A particle in a polyomino of 13 squares with one partition

· · A B C
· D E F G
H I J · ·
K L M · ·

A to M are unit squares. A wall of zero thickness stands between A and E. Bound the lowest eigenvalue λ of the continuum −∇² in the lettered region, with ψ = 0 on its walls. Then bound the probabilities of some well-occupied squares.

Bounds, including those on probabilities, are rounded outwards (lower ones down, upper ones up). Gaps and the probabilities' ranges come from the printed bounds.

Enlarging the region lowers λ, so the enclosing 5×4 box gives λ ≥ π²(1/25 + 1/16) ≥ 1.011. Rounding it into a disc of the same area 13 also lowers it (Faber–Krahn), so λ ≥ 2.4048²π/13 ≥ 1.397. Along a wall-to-wall chord of length ℓ, the kinetic energy is at least π²/ℓ² per unit probability. Summed over the axis-parallel chords through a point, 1/ℓ² is 1/16 + 1/9 = 25/144 in D and E; 1/9 + 1/9 = 2/9 in I, J, L and M; 1/16 + 1/4 = 5/16 in F and G; 1/9 + 1/4 = 13/36 in B, C, H and K; 1/9 + 1 = 10/9 in A. So λ ≥ 25π²/144 ≥ 1.713.

The inscribed 2×3 rectangle DEIJLM gives λ ≤ 13π²/36 ≤ 3.565. A better trial state mixes the normalized ground states of two rectangles, each extended by zero: u₁ on DEIJLM (2×3, level 3.565) and u₂ on HIJKLM (3×2, level 3.565). Where they overlap, (∫uᵢuⱼ, ∫∇uᵢ·∇uⱼ) is (0.656, 1.44) for u₁u₂. These are rounded to the safe side, and ψ = u₁ + u₂ has ∫ψ² ≥ 3.312 and ∫|∇ψ|² ≤ 10.01, so λ ≤ 3.023.

Hersch's method gives each shared edge its own number p, and adds p∫ψ² over that edge to the energy on one side and −p∫ψ² on the other, which changes nothing in total. Each square then separates into intervals with these Robin coefficients at their ends (∞ at walls), and λ is at least the lowest square's level. The table gives each interval's two coefficients and its ground state, with rounded constants and coordinates measured within the square, and adds up the exact levels, each rounded down.

square | x ends: ground state | y ends: ground state | level ≥
A | (∞, −2.73): sinh(2.71x) | (∞, ∞): sin(πy) | −7.321 + 9.869 = 2.548
B | (2.73, 1.11): sin(1.63x + 0.54) | (−1.04, ∞): sinh(0.348(1−y)) | 2.657 − 0.121 = 2.536
C | (−1.11, ∞): sinh(0.581(1−x)) | (0.21, ∞): sin(1.69(1−y)) | −0.338 + 2.870 = 2.532
D | (∞, 0.23): sin(1.70x) | (−1.12, ∞): sinh(0.607(1−y)) | 2.906 − 0.369 = 2.537
E | (−0.23, 1.23): sin(0.730(1−x) + 0.54) | (−0.22, ∞): sin(1.42(1−y)) | 0.532 + 2.007 = 2.539
F | (−1.23, 0.82): cosh(1.27(1−x) + 0.77) | (∞, 1.04): sin(2.04y) | −1.620 + 4.169 = 2.549
G | (−0.82, ∞): sin(0.722(1−x)) | (∞, −0.21): sin(1.42y) | 0.520 + 2.028 = 2.548
H | (∞, −1.21): sinh(0.811x) | (0.39, ∞): sin(1.79(1−y)) | −0.658 + 3.189 = 2.531
I | (1.21, 0.3): cos(1.10x − 0.83) | (0.46, 1.12): cos(1.15y − 0.38) | 1.208 + 1.326 = 2.534
J | (−0.3, ∞): sin(1.35(1−x)) | (0.55, 0.22): cos(0.838y − 0.58) | 1.829 + 0.701 = 2.530
K | (∞, −0.67): sin(0.963x) | (∞, −0.39): sin(1.27y) | 0.927 + 1.622 = 2.549
L | (0.67, 0.52): cos(1.04x − 0.57) | (∞, −0.46): sin(1.21y) | 1.076 + 1.455 = 2.531
M | (−0.52, ∞): sin(1.14(1−x)) | (∞, −0.55): sin(1.11y) | 1.309 + 1.234 = 2.543

Hence λ ≥ 2.530, set by J. Subdividing tightens this. Each row below uses the optimal p on its grid for the lower bound, and Rayleigh–Ritz with piecewise biquadratic functions for the upper one. Graded parts grow as 1:3:5:… from both ends.

parts per side | numbers p | functions | lower | upper | gap/upper | time
1 | 16 | 33 | 2.535 | 2.726 | 7.0% | 6 ms
2 equal | 84 | 169 | 2.616 | 2.705 | 3.3% | 20 ms
4 equal | 376 | 753 | 2.657 | 2.698 | 1.5% | 30 ms
8 equal | 1584 | 3169 | 2.677 | 2.696 | 0.70% | 0.1 s
8 graded | 1584 | 3169 | 2.6844 | 2.6937 | 0.35% | 0.1 s
16 graded | 6496 | 12993 | 2.6907 | 2.6934 | 0.10% | 0.7 s

The certificate's 2.530 closes 83% of the gap between the chords' 1.713 and the upper bound 2.6934.

Add a potential ±v where the ground state has probability P. As a trial state it gives λ(±v) ≤ λ ± vP, so with λ ≤ 2.6934, Hersch's lower bounds on λ(+v) and λ(−v) confine P.

place | v | λ(+v) ≥ | λ(−v) ≥ | proved range of P | best trial state
I | 0.5 | 2.8653 | 2.5028 | 34.3% to 38.2% | 36.2%
J | 0.5 | 2.7749 | 2.5943 | 16.3% to 19.9% | 18.1%
L | 0.5 | 2.7684 | 2.6009 | 15.0% to 18.5% | 16.8%
M | 1 | 2.7482 | 2.6173 | 5.4% to 7.7% | 6.5%